Weighted Anderson clusters for the spin-1 Heisenberg J₁–J₂ chain with four-spin exchange

Each site n ∈ ℤ has a spin Sₙ of length 1 (ħ = 1), and

H = Σₙ [−Sₙ·Sₙ₊₁ + Sₙ·Sₙ₊₂ − (Sₙ·Sₙ₊₁)(Sₙ₊₂·Sₙ₊₃)].

Bound the ground-state energy per site, e, by sharing each coupling among its copies in a finite cluster, equally and then optimally.

Gaps come from the printed, rounded bounds.

If the translates of K add up to H, then e is at least K's lowest level. All bounds are verified and rounded outwards. On S₁…S₄, equal shares give

K = −(1/3) (S₁·S₂ + S₂·S₃ + S₃·S₄) + (1/2) (S₁·S₃ + S₂·S₄) − (S₁·S₂)(S₃·S₄).

For total spin 0, with S₁ + S₂ of length 0, 1 or 2, the matrix is [[−8/3, −8√3/9, 0], [−8√3/9, −2/3, −2√15/9], [0, −2√15/9, −8/3]]. The sectors of K begin at −(5 + √37)/3 ≈ −3.6943 for total spin 0 (3 multiplets), −2.775 for 1 (6), −2.336 for 2 (6), −1.697 for 3 (3) and −1 for 4 (1). So e ≥ −3.695.

The lowest multiplet has ⟨S₁·S₂⟩ = −1.21, ⟨S₂·S₃⟩ = 0.76 and ⟨S₃·S₄⟩ = −1.21. To first order, moving part of a negative coupling to a copy with a lower mean raises the level. Optimizing and rounding gives

K = −(5/12) S₁·S₂ − (1/6) S₂·S₃ − (5/12) S₃·S₄ + 0.5 S₁·S₃ + 0.5 S₂·S₄ − (S₁·S₂)(S₃·S₄).

For total spin 0, with S₁ + S₂ of length 0, 1 or 2, the matrix is [[−7/3, −7√3/9, 0], [−7√3/9, −7/12, −7√15/36], [0, −7√15/36, −37/12]]. The sectors of K begin at −3.5 for total spin 0, −3.040 for 1, −2.549 for 2, −1.841 for 3 and −1 for 4. So e ≥ −3.5.

Matrix-product states of bond dimension χ give e ≤ −2.187 (χ = 2), −2.396 (χ = 4), −2.429 (χ = 8), −2.449 (χ = 16) and −2.453 (χ = 32 to 48). The table has each cluster's lower bound with equal shares, that level's total spin, and the bound with optimized shares. A gap is the distance to −2.453 as a fraction of |e| ≈ 2.453.

cluster | states | equal shares | total spin | gap | optimized | gap | time
S₁…S₄ | 81 | −3.695 | 0 | 51% | −3.5 | 43% | 0.01 s
S₁…S₅ | 243 | −2.876 | 1 | 17% | −2.727 | 11% | 0.05 s
S₁…S₆ | 729 | −2.684 | 0 | 9.4% | −2.654 | 8.2% | 0.2 s
S₁…S₇ | 2187 | −2.624 | 1 | 7.0% | −2.602 | 6.1% | 0.5 s
S₁…S₈ | 6561 | −2.656 | 0 | 8.3% | −2.598 | 5.9% | 8 s
S₁…S₉ | 19683 | −2.572 | 1 | 4.9% | −2.540 | 3.5% | 13 s

So −2.540 ≤ e ≤ −2.453. The lower bound comes from the row S₁…S₉, by a separate certificate that is not printed. On S₁…S₇ optimizing gains 0.022. With the rest kept equal, reweighting Sₙ·Sₙ₊₁ alone recovers 26% of the unrounded gain; Sₙ·Sₙ₊₂ alone, 68%; (Sₙ·Sₙ₊₁)(Sₙ₊₂·Sₙ₊₃) alone, 71% (separate gains need not add up).

On S₁…S₉, the rounded shares below, listed from left to right, prove e ≥ −2.541. This cluster's −2.540 in the table above uses the shares before rounding. At the optimum, some state of the lowest level gives all copies of a term one mean. The means are uncertified.

term | copies' means at equal shares | new shares | common mean at the optimum | trial state
Sₙ·Sₙ₊₁ | −0.18, −0.12, −0.17, −0.17, −0.17, −0.17, −0.12, −0.18 | −0.09, −0.12, −0.09, −0.2, −0.2, −0.09, −0.12, −0.09 | −0.161 | −0.176
Sₙ·Sₙ₊₂ | −1.38, −1.40, −1.21, −1.10, −1.21, −1.40, −1.38 | 0.14, 0.02, 0.3, 0.08, 0.3, 0.02, 0.14 | −1.263 | −1.192
(Sₙ·Sₙ₊₁)(Sₙ₊₂·Sₙ₊₃) | 1.54, 1.39, 1.38, 1.38, 1.39, 1.54 | −0.09, −0.23, −0.18, −0.18, −0.23, −0.09 | 1.438 | 1.437

Periodic rings have the uncertified energies per site −2.5904 for 8 sites (below [−2.540, −2.453]), −2.1995 for 9 (above) and −2.3712 for 10 (above).

With coupling J on (Sₙ·Sₙ₊₁)(Sₙ₊₂·Sₙ₊₃), the cluster S₁…S₄ has these rounded best shares. The upper bounds use χ ≤ 16.

J | equal-share bound | shares of Sₙ·Sₙ₊₁ | Sₙ·Sₙ₊₂ | e ≥ | e ≤
−0.25 | −2.382 | −0.28, −0.44, −0.28 | 0.5, 0.5 | −2.342 | −1.604
−0.5 | −2.706 | −0.32, −0.36, −0.32 | 0.5, 0.5 | −2.703 | −1.816
−1.5 | −5.294 | −0.5, 0, −0.5 | 0.5, 0.5 | −4.5 | −3.223
−2 | −7.120 | −0.7, 0.4, −0.7 | 0.5, 0.5 | −5.552 | −4.071